Is the ground state in a magnetic field rotationally symmetric?

(a) A particle in the plane has H = −∇² − BL + B²r²/4 + v, with L its angular momentum, B = 1 and v = r + 16/r. Let E(m) be its lowest energy with L = m. Without a field the ground state has m = 0. Prove or refute that it still has.
(b) As in (a), with B = 10.

Bounds are rounded outwards (lower ones down, upper ones up). Differences and percentages come from the rounded numbers as printed.

(a) For ψ = rᵐe^(imθ)f(r) with m ≥ 0, f is a radial function in 2m + 2 dimensions with V = v + B²r²/4 − mB, and E(−m) = E(m) + 2mB.

For m = 5, V = r²/4 + r − 5 + 16/r. The state f = e^(−a²r²/2) has ⟨rⁿ⁺²⟩/⟨rⁿ⟩ = (n + 12)/(2a²) and ⟨r⟩ = 693√π/(512a), and kinetic energy 6a². So ⟨H⟩ = 6a² + 3/(2a²) + 693√π/(512a) − 5 + 63√π·a/16, which has a minimum near a = 0.674, and a = 2/3 gives E(5) ≤ 8/3 + 27/8 + 2079√π/1024 − 5 + 21√π/8 < 9.30.

For m = 0, V = r²/4 + r + 16/r. For real W(r), integrating ‖ψ′ + Wψ‖² by parts gives H = A†A + U, with A = d/dr + W and U = V + div W − W², where div W = W′ + W/r (it is enough to treat ψ that vanish near r = 0). As A†A ≥ 0, E(0) ≥ inf U, and a number lies under U if the difference can be written with no negative term. With W = ar, U = (1/4 − a²)r² + r + 2a + 16/r, and inf U is largest near a = 0.140. For W = r/3,
  div W = 2/3 and W² = r²/9
  U = 5r²/36 + r + 2/3 + 16/r
  r(U − 61/6) = 5r³/36 + r² − 19r/2 + 16 = (r − 3)²(5r/36 + 85/48) + (1/16)(r − 1)² ≥ 0
so E(0) ≥ 61/6 > 10.16.

So the claim is false. Uncertified, the levels for m = 0 to 5 are 11.493, 10.643, 10.059, 9.672, 9.423 and 9.267. The proved E(0) − E(5) ≥ 10.16 − 9.3 = 0.86 is 39% of the numerical difference.

(b) For m = 5, V = 25r² + r − 50 + 16/r. The state f = e^(−a²r²/2) has ⟨rⁿ⁺²⟩/⟨rⁿ⟩ = (n + 12)/(2a²) and ⟨r⟩ = 693√π/(512a), and kinetic energy 6a². So ⟨H⟩ = 6a² + 150/a² + 693√π/(512a) − 50 + 63√π·a/16, which has a minimum near a = 2.11, and a = 2 gives E(5) ≤ 24 + 75/2 + 693√π/1024 − 50 + 63√π/8 < 26.66.

For m = 0, V = 25r² + r + 16/r. With W = ar, U = (25 − a²)r² + r + 2a + 16/r, and inf U is largest near a = 1.95. For W = 2r,
  div W = 4 and W² = 4r²
  U = 21r² + r + 4 + 16/r
  r(U − 113/3) = 21r³ + r² − 101r/3 + 16 = 21r(r − 2/3)² + 29(r − 43/58)² + 7/116 ≥ 0
so E(0) ≥ 113/3 > 37.66.

So the claim is false. Uncertified, the levels for m = 0 to 5 are 44.359, 36.718, 32.313, 29.535, 27.624 and 26.223. The proved E(0) − E(5) ≥ 37.66 − 26.66 = 11 is 61% of the numerical difference.